Two strictly correlated electrons in a Gaussian dot with a dome-shaped core

In the continuous plane, two electrons have a density ρ that is the sum of a part ∝ (1 − r²/4) for r < 2, holding 1.5, and a part ∝ exp(−r²/25), holding 0.5. Pairs at distance d repel with w = 1/d. V is the least mean repulsion of any plan, a joint distribution of the two positions with density ρ.

Bounds on the repulsion are rounded outwards (lower ones down, upper ones up). Gaps come from the printed numbers.

The distance is at most r₁ + r₂, with equality on opposite sides of the centre. Its mean is therefore at most ∫rρ ≈ 1.5·(16/15) + 0.5·4.431 ≈ 3.816, and as w is falling and convex, V ≥ w(∫rρ) ≥ 0.262. Placing the second electron at −r₁ gives V ≤ ∫ρ/(4r) ≤ 0.545. Convexity also makes it best to match small radii with large ones, since swapping partners brings two distances closer together whenever one pair has both larger radii. With N(r) the mean number within r, the optimal plan has N(r₁) = t and N(r₂) = 2 − t, for t uniform in (0, 1). The two radii meet at r = 1.27.

To bound its energy, cut t into K equal slices. Since w is convex, a pair's mean repulsion in a slice is at least w at its mean distance (Jensen), and at most the chord of w there, drawn across all distances that the positions' ranges allow (w at the least, if they are unbounded). For K = 5, with the chords from unrounded radii:
t | inner radius | outer radius | mean distance | repulsion ≥ | ≤
0 to 0.2 | 0 to 0.518 | 4.79 to ∞ | 0.343 + 6.73 | 0.141 | 0.209
0.2 to 0.4 | 0.518 to 0.747 | 2.36 to 4.79 | 0.638 + 3.57 | 0.237 | 0.264
0.4 to 0.6 | 0.747 to 0.934 | 1.65 to 2.36 | 0.8423 + 1.833 | 0.373 | 0.382
0.6 to 0.8 | 0.934 to 1.11 | 1.45 to 1.65 | 1.02 + 1.55 | 0.389 | 0.392
0.8 to 1 | 1.11 to 1.27 | 1.27 to 1.45 | 1.19 + 1.36 | 0.392 | 0.395

Averaging over the slices, with the last upper bound standing for V in gap/V:
K | V ≥ | V ≤ | gap/V | time
1 | 0.262 | 0.786 | 169% | <0.01 s
2 | 0.293 | 0.482 | 61% | <0.01 s
5 | 0.3064 | 0.3284 | 7.1% | <0.01 s
20 | 0.30901 | 0.31085 | 0.59% | 0.02 s
100 | 0.309228 | 0.309375 | 0.048% | 0.08 s
500 | 0.3092414 | 0.3092570 | 0.0050% | 0.4 s

The dual certificate is the Kantorovich potential u, with u′(r) = w′(r + f), where f is the partner's radius, and u(∞) = 0. Then u(r₁) + u(r₂) − w(d) is greatest on the plan, where it equals 0.594, so V = ∫ρu − 0.594. Uncertified values:
r | N(r) | f | w(r + f) | u(r) | u(f)
0.11 | 0.009 | 9.98 | 0.099 | 0.593 | 0.100
0.26 | 0.052 | 7.53 | 0.128 | 0.591 | 0.131
0.45 | 0.152 | 5.46 | 0.169 | 0.587 | 0.176
0.64 | 0.300 | 3.58 | 0.237 | 0.580 | 0.252
0.8 | 0.454 | 1.88 | 0.373 | 0.565 | 0.402
0.93 | 0.596 | 1.657 | 0.387 | 0.546 | 0.435
1.1 | 0.794 | 1.45 | 0.392 | 0.520 | 0.466
1.2 | 0.914 | 1.346 | 0.393 | 0.505 | 0.482
1.3 | 1.032 | 1.245 | 0.393 | 0.489 | 0.498
1.5 | 1.256 | 1.06 | 0.391 | 0.459 | 0.527
2.4 | 1.603 | 0.744 | 0.318 | 0.340 | 0.572
5.5 | 1.851 | 0.445 | 0.168 | 0.175 | 0.587